Weighted clusters for the transverse-field Ising ferromagnet on a partly bond-decorated deltoidal trihexagonal lattice, J = (−1, −0.2, −0.6), h = 1

Spins 1/2 with Pauli matrices X, Y, Z sit on the infinite deltoidal trihexagonal lattice with an extra site on each bond of one kind. Its 2D cell has twelve sites (A, B1 to B3, C1, C2, D1 to D6), and B1(−1,1) is B1 shifted by (−1,1) cells. Each cell's 18 bonds form three symmetry classes:
class 1, J₁ = −1: A–B1, A–B1(−1,1), A–B2, A–B2(0,1), A–B3, A–B3(−1,0) (original bonds, making a connected net)
class 2, J₂ = −0.2: B1–D2, B1–D3, B2–D4, B2–D6, B3–D1, B3–D5 (making three-site paths)
class 3, J₃ = −0.6: C1–D1(0,−1), C1–D2, C1–D4, C2–D3, C2–D5, C2–D6(1,0) (making three-arm stars)
H = Σ J ZᵢZⱼ − h Σ Xᵢ counts each bond once, with h = 1. Bound the ground-state energy per site, e.

Bounds are rounded outwards (lower ones down, upper ones up), and a tiny safety margin can shift even round values. Gaps and percentages come from the printed numbers.

Let z₁, z₂, z₃ be the means of ⟨ZZ⟩ over each class and x(A), x(B), x(C), x(D) those of ⟨X⟩ over each letter's sites. Then e = −0.5 z₁ − 0.1 z₂ − 0.3 z₃ − (1/12)x(A) − 0.25 x(B) − (1/6)x(C) − 0.5 x(D). A site's X term anticommutes with its half of its bonds, of norm 3 at an A site, 1.2 at a B site, 0.9 at a C site and 0.4 at a D site. Their squares add, so e ≥ −(1/12)√(1² + 3²) − (1/4)√(1² + 1.2²) − (1/6)√(1² + 0.9²) − (1/2)√(1² + 0.4²) ≥ −1.4168.

Any state bounds e from above. These repeat a unit along the given cell vectors, perhaps with commuting or disjoint gates on top, so that interval arithmetic can evaluate them on the infinite lattice.
optimized unit | repeated by | e ≤
twelve unentangled spins | (1,0) (0,1) | −1.2689
twelve spins with 18 commuting gates exp(−iθSᶻSᶻ), one a bond, in local axes | (1,0) (0,1) | −1.2938
one 12-site cluster | (1,0) (0,1) | −1.2951
one 12-site cluster joined by one 4-site gate | (1,0) (0,1) | −1.2953

For Anderson's cluster bound, spread one cell's total couplings, −6 for z₁, −1.2 for z₂, −3.6 for z₃, −1 for x(A), −3 for x(B), −2 for x(C) and −6 for x(D), over the matching terms in a cluster, to make an operator W. Averaged over its symmetry copies, ⟨W⟩ = 12e in the ground state, so e ≥ λ/12 for its lowest eigenvalue λ. The weights can be tuned, and other terms added with weights that cancel over equivalent places, since neither changes that average. These are five of 37 clusters tried with tuned weights, each the best trade-off of bound and simplicity in its size range, except IV, picked as a weaker contrast:
I, D1 with its two neighbours and four further sites: D1, C1(0,1), B3, D2(0,1), D4(0,1), A, A(1,0)
II, C1 with its three neighbours and five further sites: C1, D1(0,−1), B3(0,−1), D2, D4, B1, B2, A(0,−1), A(1,−1)
III, C1 with its three neighbours and six further sites: C1, D2, D4, D1(0,−1), B1, B2, B3(0,−1), A, A(0,−1), A(1,−1)
IV, B1 with its four neighbours and six further sites: B1, D2, D3, A, A(1,−1), C1, C2, B2, B3, B2(1,0), B3(0,−1)
V, D1 with its two neighbours and ten further sites: D1, C1(0,1), B3, D5, D2(0,1), D4(0,1), A, A(1,0), B1(0,1), B2(0,1), A(0,1), B1, B2(1,0)

The table has certified lower bounds on e, with the number of free weights in brackets. The gap is from a row's best bound to the best trial state's energy, relative to that energy's magnitude, 1.2953.
cluster | sites | bonds by class | equal weights | tuned weights | added pair terms | added three-site terms | gap | seconds
I | 7 | 2+1+3 | −1.3132 | −1.3029 (2) | −1.3024 (10) | −1.3024 (35) | 0.55% | 0.5
II | 9 | 4+3+3 | −1.3038 | −1.2981 (5) | −1.2978 (29) | −1.2977 (170) | 0.19% | 15
III | 10 | 6+3+3 | −1.2969 | none free | none free | none free | 0.12% | 0.2
IV | 11 | 6+2+2 | −1.3187 | −1.3127 (2) | −1.3122 (10) | −1.3121 (35) | 1.3% | 3
V | 13 | 8+4+3 | −1.3106 | −1.2965 (11) | −1.2960 (74) | not run | 0.054% | 65
On V, tuned weights close 92% of the gap from −1.3106 and added pair terms 3.3%. The 10 sites of III beat the 11 of IV by 0.0152.

Number the sites of II from 1 to 9. Each row's terms share its weight evenly.
for | terms | equal weight | mean in a ground state of that W | tuned weight
z₁ | 3–8, 3–9 | −3 | 0.905 | −4.9
z₁ | 6–9, 7–8 | −3 | 0.812 | −1.1
z₂ | 2–3 | −0.4 | 0.312 | −0.8
z₂ | 4–6, 5–7 | −0.8 | 0.285 | −0.4
z₃ | 1–2 | −1.2 | 0.360 | −1.7
z₃ | 1–4, 1–5 | −2.4 | 0.357 | −1.9
x(A) | 8, 9 | −1 | 0.268 | −1
x(B) | 3 | −1 | 0.349 | −2.5
x(B) | 6, 7 | −2 | 0.566 | −0.5
x(C) | 1 | −2 | 0.828 | −2
x(D) | 2 | −2 | 0.905 | −3.4
x(D) | 4, 5 | −4 | 0.909 | −2.6
Equal weights let x(B) be 0.349 on site 3 but 0.566 on the equivalent site 6. Tuning gives these two terms the weights −2.5 and −0.25, and both means become 0.460 in a mixture of the tuned W's lowest states. With these rounded weights, interval Cholesky factorization proves W ≥ −15.5773, so e ≥ −1.2982. The table's −1.2981 comes from a separate certificate, with the weights tuned to seven decimals.

The best lower bound is the table's entry for V with added pair terms, whose certificate isn't printed. So −1.2960 ≤ e ≤ −1.2953. Quantum Monte Carlo on 768 sites at temperature 1/10 gives an uncertified −1.2954 ± 0.0004.

Reusing cluster III, without added terms, at other values of h gives these bounds, beside some of its uncertified means:
h | e ≥ | x(A) | x(B) | x(C) | x(D)
0.25 | −0.9260 | 0.04 | 0.10 | 0.15 | 0.30
0.5 | −1.0030 | 0.09 | 0.21 | 0.37 | 0.58
0.75 | −1.1304 | 0.14 | 0.33 | 0.65 | 0.79
1.25 | −1.4865 | 0.33 | 0.56 | 0.90 | 0.95
1.5 | −1.6913 | 0.47 | 0.66 | 0.93 | 0.97
2 | −2.1336 | 0.72 | 0.81 | 0.97 | 0.98
Used as a trial state at another h, the original ground state has energy e + (−(1/12)x(A) − 0.25 x(B) − (1/6)x(C) − 0.5 x(D))(h − 1), which can't be below that row's bound. Since e ≤ −1.2953, h = 1.25 gives (1/12)x(A) + 0.25 x(B) + (1/6)x(C) + 0.5 x(D) ≤ (−1.4865 + 1.2953)/(−0.25) ≤ 0.765 and h = 0.75 gives (1/12)x(A) + 0.25 x(B) + (1/6)x(C) + 0.5 x(D) ≥ (−1.1304 + 1.2953)/0.25 ≥ 0.659.